Band minimum with Raman-type spin–orbit coupling, in a hexagonal lattice with plane group p6mm

A spin-½ particle in the infinite plane has H = p² + p₁σy + 0.1 σz + V, where p₁ and p₂ are the components of −i∇ along ∇x and across it (on the side of ∇y), and

V = −0.6 C₁ + 0.6 C₂ + 0.2 C₃
C₁ = cos x + cos y + cos(x − y)
C₂ = cos(2x − y) + cos(x − 2y) + cos(x + y)
C₃ = cos(3x − 2y) + cos(3x − y) + cos(2x − 3y) + cos(2x + y) + cos(x − 3y) + cos(x + 2y)

The coordinates are the phases bᵢ·r of the cell's reciprocal basis, so ∇² = ∂x² + ∂x∂y + ∂y², with energies in units of ħ²b₁²/2m. Reciprocal vectors G = (h, j) have integer entries, and |G|² = h² + hj + j². Bound its least energy E₁ over all Bloch vectors.

Bounds are rounded outwards (lower ones down, upper ones up), and squared distances are rounded up. Percentages come from the printed numbers.

Term by term V ≥ −(0.6×3 + 0.6×3 + 0.2×6) = −4.8, and subdividing the cell proves V ≥ v = −1.68. First bound E₀, the least energy of p² + V, whose eigenfunction is positive and so fully symmetric.

function | t = p² | mean square
f₁ = 1 | 0 | 1
f₂ = cos x + cos y + cos(x − y) | 1 | 3/2
f₃ = cos(2x − y) + cos(x − 2y) + cos(x + y) | 3 | 3/2
f₄ = cos 2x + cos 2y + cos(2x − 2y) | 4 | 3/2
f₅ = cos(3x − 2y) + cos(3x − y) + cos(2x − 3y) + cos(2x + y) + cos(x − 3y) + cos(x + 2y) | 7 | 3
f₆ = cos 3x + cos 3y + cos(3x − 3y) | 9 | 3/2
f₇ = cos(4x − 2y) + cos(2x − 4y) + cos(2x + 2y) | 12 | 3/2
f₈ = cos(4x − 3y) + cos(4x − y) + cos(3x − 4y) + cos(3x + y) + cos(x − 4y) + cos(x + 3y) | 13 | 3

C₁f₁ = f₂
C₂f₁ = f₃
C₃f₁ = f₅
Vf₁ = −0.6 f₂ + 0.6 f₃ + 0.2 f₅
C₁f₂ = (3/2) f₁ + f₂ + f₃ + (1/2) f₄
C₂f₂ = f₂ + f₄ + (1/2) f₅
C₃f₂ = f₃ + f₄ + (1/2) f₅ + f₆ + f₇ + (1/2) f₈
Vf₂ = −0.9 f₁ − 0.4 f₃ + 0.5 f₄ + 0.4 f₅ + 0.2 f₆ + 0.2 f₇ + 0.1 f₈

Orthogonal to f₁ and f₂, p² + V ≥ t + v ≥ 3 − 1.68 = 1.32. So E = −0.584 is a lower bound if the Schur complement of p² + V − E on f₁ and f₂ is nonnegative. Each other function lowers that by at most the product of its couplings over t + v − E, which leaves [[a, b], [b, c]], with
a = 0.584 − 0.54/1.904 − 0.12/5.904 ≥ 0.28
c = 2.376 − 0.24/1.904 − 0.375/2.904 − 0.48/5.904 − 0.06/7.904 − 0.06/10.904 − 0.03/11.904 ≥ 2.0239
|b| = |−0.9 + 0.36/1.904 − 0.24/5.904| ≤ 0.7516
As a > 0 and ac ≥ b², E₀ ≥ −0.584. From above, f₁ + u f₂ has energy (−1.8 u + 1.5 u²)/(1 + 1.5 u²), and u = 0.43 gives E₀ ≤ −0.388. More functions give −0.5076 ≤ E₀ ≤ −0.5075.

Without V the least energy is min [p² − √(p² + 0.01)] = −0.26, so E₁ ≥ −1.940. Multiplying the minimizing spinor plane wave by that eigenfunction gives E₁ ≤ E₀ − 0.26 ≤ −0.767. Completing squares, H = (p₁ + 0.5σy)² + p₂² − 0.25 + 0.1σz + V. A gauge field, even a matrix one, can't bring the kinetic energy below that of the spinor's modulus, so this diamagnetic inequality gives E₁ ≥ E₀ − 0.25 − 0.1 ≥ −0.858. Or give a share s of p² to the spin terms and the rest to V, and add the two parts' least energies. These rows include the best of s = 0.1, 0.2, …, 0.9:

s | spin part ≥ | lattice part ≥ | E₁ ≥
0.4 | −0.629 | −0.666 | −1.295
0.6 | −0.423 | −0.788 | −1.211
0.8 | −0.321 | −0.980 | −1.301

V's symmetries that keep the two axes, with the spin turned to match and time reversed for each reflection, leave 1/4 of the zone, a quadrilateral with corners Γ = (0, 0), M = (1/2, 0), K = (1/3, 1/3) and K′ = (−1/3, 2/3). Keep 218 spinor waves, and use H ≥ p² − |p| − 1.78 on the rest, with |p| ≥ |G| − max |k|, in a Schur complement at energy 0.4, to get a lower matrix. Cut the domain into cells, and let μ be the lower matrix's least eigenvalue at k, which is at most the lowest band there. For any point c, μ − |k − c|² is concave in k, so its least value at the corners bounds the whole cell. With rounded entries, eight triangles give E₁ ≥ −0.835:

corners | μ there | c | squared distance to c | least difference
(−1/6, 1/3), (1/6, 1/6), K′ | −0.740, −0.772, −0.769 | (−0.08, 0.41) | 0.021, 0.061, 0.066 | −0.835
(−1/12, 5/12), (0, 1/2), K′ | −0.742, −0.745, −0.769 | (−0.21, 0.61) | 0.029, 0.034, 0.012 | −0.781
Γ, (1/6, 1/6), (−1/6, 1/3) | −0.753, −0.772, −0.740 | (0.06, 0.14) | 0.032, 0.015, 0.045 | −0.787
Γ, (1/4, 0), (1/6, 1/6) | −0.753, −0.780, −0.772 | (0.15, 0.05) | 0.033, 0.008, 0.016 | −0.788
(1/6, 1/6), (0, 1/2), (−1/12, 5/12) | −0.772, −0.745, −0.742 | (0.11, 0.28) | 0.010, 0.037, 0.030 | −0.782
(1/6, 1/6), K, (0, 1/2) | −0.772, −0.769, −0.745 | (0.21, 0.28) | 0.020, 0.025, 0.047 | −0.794
(1/6, 1/6), M, K | −0.772, −0.802, −0.769 | (0.39, 0.1) | 0.040, 0.012, 0.045 | −0.814
(1/4, 0), M, (1/6, 1/6) | −0.780, −0.802, −0.772 | (0.39, 0.05) | 0.030, 0.010, 0.038 | −0.812

Ritz's value at M gives E₁ ≤ −0.801788. The slack is the distance to the best upper bound, as a share of E₀ − E₁ ≈ 0.294. Now bisect the worst cell repeatedly, each half keeping its parent's bound if that is better. Here the corner values and distances aren't rounded.

method | E₁ ≥ | slack | time
diamagnetic | −0.858 | 19% | –
sharing, s = 0.6 | −1.211 | 139% | –
two triangles | −0.875 | 25% | 0.1 s
eight triangles | −0.833 | 11% | 0.7 s
30 triangles | −0.801803 | 0.0051% | 2.6 s

So −0.801803 ≤ E₁ ≤ −0.801788. At Γ the band is at least −0.753, so the minimum isn't there. The spin terms gain between 1.13 and 1.14 times what they do without V. At other couplings:

spin–orbit terms times | E₀ − E₁ | without V | a near-best k
0.5 | [0.127, 0.128] | 0.103 | (0, 0)
1 | [0.294, 0.295] | 0.260 | (0.50, 0)
1.5 | [0.570, 0.571] | 0.567 | (0.26, 0)